A ground-state bootstrap for a spin-½ chain of period two with XXZ, YYX, XX, XZ and X terms

Each cell n ∈ ℤ has two spins ½, with Pauli matrices (Xₙ, Yₙ, Zₙ) and (X′ₙ, Y′ₙ, Z′ₙ), and

H = Σₙ [X′ₙXₙ₊₁Z′ₙ₊₁ − 0.5 YₙY′ₙXₙ₊₁ − 1.5 X′ₙXₙ₊₁ − XₙZ′ₙ − 0.25 X′ₙ].

Without a trial state, bound ⟨YₙY′ₙXₙ₊₁⟩ and the energy per cell, e, in every translation-invariant ground state.

Bounds are rounded outwards (lower ones down, upper ones up). Widths and percentages come from the printed bounds.

A ground state is stationary and no local operator A can lower its energy, so ⟨[H, A]⟩ = 0 and ⟨A†[H, A]⟩ ≥ 0. For example,

[H, Xₙ] = 2i(0.5ZₙY′ₙXₙ₊₁),
[H, Zₙ] = 2i(1.5X′ₙ₋₁Yₙ + YₙZ′ₙ + 0.5Yₙ₋₁Y′ₙ₋₁Yₙ − X′ₙ₋₁YₙZ′ₙ − 0.5XₙY′ₙXₙ₊₁),
[H, X′ₙ] = 2i(−XₙY′ₙ + X′ₙ₋₁XₙY′ₙ + 0.5YₙZ′ₙXₙ₊₁),
[H, Z′ₙ] = 2i(0.25Y′ₙ + 1.5Y′ₙXₙ₊₁ − 0.5YₙX′ₙXₙ₊₁ − Y′ₙXₙ₊₁Z′ₙ₊₁).

A semidefinite program over locally translation-invariant density matrices on four spins (ordered 1, 1′, 2, …) gives only ⟨YₙY′ₙXₙ₊₁⟩ ≥ −1. Each line adds one equation, or the real part of one inequality, rescaled and with its strings translated to the origin. It was picked for its gain and brevity, from up to 12 violated ones tried at that step. Its value at the previous optimum and the program's new bound follow. Any last steps that gained almost nothing are left out.
- A = X₁: ⟨Y₁Y′₁X₂⟩ ≥ 0 (was −1.00), and now ⟨YₙY′ₙXₙ₊₁⟩ ≥ −0.001.

Starting afresh from e ≤ 2.617:
- A = Y₁ − 3iZ₁: ⟨18X′₁ + 12Z′₁ + 20X₁Z′₁ + 6Y₁Y′₁ + 30X′₁X₂ − 12X′₁Z′₂ + 19Y₁Y′₁X₂ − 20X′₁X₂Z′₂⟩ ≥ 0 (was −79.46), and now e ≤ 0.770.
- A = 3Y₁ + iZ₁: ⟨18X′₁ + 12Z′₁ − 20X₁Z′₁ + 6Y₁Y′₁ − 30X′₁X₂ − 12X′₁Z′₂ − 11Y₁Y′₁X₂ + 20X′₁X₂Z′₂⟩ ≤ 0 (was 35.62), and now e ≤ 0.341.
- A = 3Y′₁ + iZ′₁: ⟨18X₁ − 5X′₁ − 30X₁Z′₁ − 30X′₁X₂ − Y₁Y′₁X₂ + 38X′₁X₂Z′₂⟩ ≤ −3 (was 25.21), and now e ≤ 0.190.
The short conditions tried left ⟨YₙY′ₙXₙ₊₁⟩ ≤ 1 almost or wholly unchanged.

The state may be averaged over complex conjugation and over the Pauli strings that commute with H, which settles many equations. With the remaining ones that fit the window (for single strings A within it), and the inequalities of all A on k adjacent spins, the bounds are as follows. Widths are those of e, relative to the estimate |e| ≈ 2.22747 from the trial state below.

spins | k | equations | ⟨YₙY′ₙXₙ₊₁⟩ | e | width / |e| | time
4 | 1 | 9 | −0.001 to 0.914 | −2.298 to 0.129 | 109% | 0.2 s
5 | 2 | 30 | 0.083 to 0.523 | −2.2430 to −1.581 | 30% | 2 s

A matrix-product state of bond dimension 32 has ⟨YₙY′ₙXₙ₊₁⟩ = 0.3275 and proves e ≤ −2.22747. On five spins:

conditions | ⟨YₙY′ₙXₙ₊₁⟩
equations only | −0.690 to 0.690
equations, k = 1 | −0.001 to 0.690
equations, k = 2 | 0.083 to 0.523
e ≤ −2.22747 only | 0.155 to 0.443
equations, k = 2, e ≤ −2.22747 | 0.262 to 0.356

The interval from commutators, of width 0.440, is 1.5 times wider than the one from the trial energy, of width 0.288. On five spins positivity alone gives e ≥ −2.2516, and commutators raise that to −2.2430, closing about 36% of its gap to −2.22747. Without a trial state, the best bounds are 0.083 ≤ ⟨YₙY′ₙXₙ₊₁⟩ ≤ 0.523 and −2.2430 ≤ e ≤ −1.581. They come from the first table's row for five spins. The programs' certificates are not printed.